A ring of 25 squares around 1/3 of a flux quantum

· · A · · · ·
B C D E F G ·
H I ○ J K L ·
M N ○ O P Q R
S T U V W · ·
· · X Y · · ·

A flux f = 1/3 threads the hole ○, and the lettered unit squares are field-free, with Neumann walls. Bound the lowest eigenvalue λ₁ of the continuum magnetic Laplacian.

Bounds, including those on the difference between two levels, are rounded outwards (lower ones down, upper ones up). Gaps and that difference come from the printed bounds.

For an upper bound, let ψ have constant modulus, and let its phase change only across the strips from the hole to the outside: AD, HI, MN and UX of length 2; JKL of length 3; OPQR of length 4. They add like resistors, to Σ1/length = 31/12, so λ₁ ≤ (2π/3)²/(25×31/12) ≤ 0.0680.

From below, split ψ into its means on the squares and a remainder, which costs at least π². That gives 1/λ₁ ≤ 1/a + 1/π², where a is the lowest level of the squares' graph Laplacian, with the phase 2π/3 on TU. Less 0.0228, that matrix has these Gaussian pivots:

square | neighbours | diagonal | pivot
A | D | 0.9772 | 0.977
B | C H | 1.9772 | 1.977
C | B D I | 2.9772 | 2.471
D | A C E | 2.9772 | 1.549
E | D F J | 2.9772 | 2.332
F | E G K | 2.9772 | 2.548
G | F L | 1.9772 | 1.585
H | B I M | 2.9772 | 2.332
I | C H N | 2.9772 | 1.733
J | E K O | 2.9772 | 2.439
K | F J L P | 3.9772 | 2.876
L | G K Q | 2.9772 | 1.749
M | H N S | 2.9772 | 2.369
N | I M T | 2.9772 | 1.651
O | J P V | 2.9772 | 2.431
P | K O Q W | 3.9772 | 2.866
Q | L P R | 2.9772 | 1.763
R | Q | 0.9772 | 0.410
S | M T | 1.9772 | 1.357
T | N S U | 2.9772 | 1.021
U | T V X | 2.9772 | 1.998
V | O U W Y | 3.9772 | 2.882
W | P V | 1.9772 | 0.647
X | U Y | 1.9772 | 1.331
Y | V X | 1.9772 | 0.00061

All 25 are positive, so a > 0.0228 and λ₁ ≥ 0.0227. On Crouzeix–Raviart triangles of diameter h:

h | edges | Liu's bound | linear Ritz | gap/Ritz | time
1 | 166 | 0.0246 | 0.0315 | 22% | 20 ms
1/2 | 632 | 0.0265 | 0.0294 | 9.9% | 50 ms
1/4 | 2464 | 0.0273 | 0.0285 | 4.2% | 90 ms
1/8 | 9728 | 0.02768 | 0.02812 | 1.6% | 0.5 s

Given Liu's bound on a higher level, Lehmann–Goerisch with quartic elements encloses two.

f | graph bound | given | λ₁ | λ₂ | strips' bound
1/16 | 0.000837 | λ₃ ≥ 0.345 | 0.001023 to 0.001024 | 0.1752 to 0.1753 | 3π²/12400 ≤ 0.00239
1/8 | 0.00333 | λ₃ ≥ 0.355 | 0.004079 to 0.004080 | 0.1652 to 0.1653 | 3π²/3100 ≤ 0.00956
1/4 | 0.0130 | λ₃ ≥ 0.385 | 0.01604 to 0.01606 | 0.1347 to 0.1349 | 3π²/775 ≤ 0.0383
1/3 | 0.0227 | λ₃ ≥ 0.405 | 0.02789 to 0.02790 | 0.1123 to 0.1124 | 16π²/2325 ≤ 0.0680
3/8 | 0.0282 | λ₃ ≥ 0.414 | 0.03465 to 0.03466 | 0.1015 to 0.1016 | 27π²/3100 ≤ 0.0860
7/16 | 0.0363 | λ₃ ≥ 0.423 | 0.04476 to 0.04477 | 0.08751 to 0.08753 | 147π²/12400 ≤ 0.118
1/2 | 0.0408 | λ₃ ≥ 0.426 | 0.05027 to 0.05028 | 0.08066 to 0.08067 | 12π²/775 ≤ 0.153

At f = 1/2 they avoid crossing by 0.0303 to 0.0304, and the lower quartic state has these probabilities, in percent and uncertified:

   ·    ·  2.1    ·    ·    ·    ·
 0.1  0.4  2.0  4.6  6.5  7.5    ·
<0.1 <0.1    ○  5.7  6.8  7.7    ·
 0.3  0.4    ○  6.0  6.9  7.9  8.7
 0.7  1.4  3.4  5.3  6.5    ·    ·
   ·    ·  4.1  5.0    ·    ·    ·